A one-dimensional complex A₂B with contact forces

The real line holds two bosons A of mass 1 and charge −1 and one particle B of mass 9 and charge 4. H = Σpᵢ²/2mᵢ + Σgᵢⱼδ(xᵢ − xⱼ) over three pairs (ħ = 1), with the charges' products g(AA) = 1 and g(AB) = −4. Is A₂B stable, and where is the bottom E of its spectrum?

Decimal bounds, including those on the margin of stability, are rounded outwards (lower ones down, upper ones up). Percentages come from the printed bounds.

A pair of reduced mass μ has the cusp exp(−κ|x|), with κ = −μg: κ(AA) = −1 × 1/2 = −1/2 and κ(AB) = 4 × 9/10 = 18/5. So AB is bound at −½ × 18/5 × 4 = −36/5.

Hall–Post: the internal kinetic energy is the sum of the pairs' relative ones with weights (mᵢ + mⱼ)/11, and each weight divides that pair's energy. Dropping the AA repulsion leaves E ≥ −2 × (36/5)/(10/11) = −396/25 = −15.8400.

Barta: E is at least the least Hψ/ψ of any positive ψ. The product ψ of the three cusps cancels every δ, and decays in each gap at the rate a = Σκ of the pairs spanning it. With vᵢ = −∂ᵢ ln ψ/mᵢ, the two orderings up to reflection have
ordering | a | v | Hψ/ψ = −Σ½mv² | probability
AAB | 31/10, 36/5 | −31/10, −41/10, 4/5 | −961/200 − 1681/200 − 72/25 = −1609/100 | 31/67
ABA | 31/10, 31/10 | −31/10, 0, 31/10 | −961/200 − 961/200 = −961/100 | 36/67
The least value, in AAB, proves E ≥ −1609/100 = −16.0900. The probabilities go as 1/Πa, halved for ABA with no separate mirror image, and averaging gives E ≤ −3379/268 ≤ −12.6082.

The v need not be a gradient. Squaring ∂ᵢ + mᵢvᵢ proves E ≥ −max Σ½mv² whenever the separation speeds of two neighbours, before and after their exchange, add up to at least −2g: −2 for AA and 8 for AB. The optimum rounds to this, with v reversed and negated in mirror images.
ordering | v | Σ½mv²
AAB | −2.71, −3.71, 0.71 | 12.82255
ABA | −3.58, 0, 3.58 | 12.8164
In AAB, for instance, AA has 2 × (−1) = −2 and AB has 4.42 + 3.58 = 8 with ABA. Hence E ≥ −12.82255.

For an upper bound, let the rate in a gap depend freely on the two groups that it separates: a = 3.3 for A–AB and 6.9 for B–A₂.
ordering | probability | v | Σ½mv² | contacts Σga
AAB | 0.4889 | −3.3, −3.6, 23/30 | 14.57 | 3.3 − 27.6 = −24.3
ABA | 0.5111 | −3.3, 0, 3.3 | 10.89 | −13.2 − 13.2 = −26.4
The unrounded entries give E ≤ −12.6842, and sums of 3, 8 and 24 such functions, with identical particles told apart and then symmetrized, give −12.7231, −12.7319 and −12.7349 (0.63 s).

Against E ≤ −12.7349, relative gaps are 24% for Hall–Post, 26% for Barta and 0.67% for the unrounded v, whose bound is −12.8197 (6 ms). Dropping the AA repulsion lowers that to −14.437. Uncertified, the optimum's multipliers (and the trial state) give probability 0.528 (0.502) to AAB and 0.472 (0.498) to ABA, while ⟨δ⟩ is 1.43 (1.54) for AA and 3.38 (3.38) for AB.

Thresholds are −36/5 for A + AB and 0 for B + A₂. So A₂B is stable, by at least 5.5349 and at most 5.6197, against A + AB.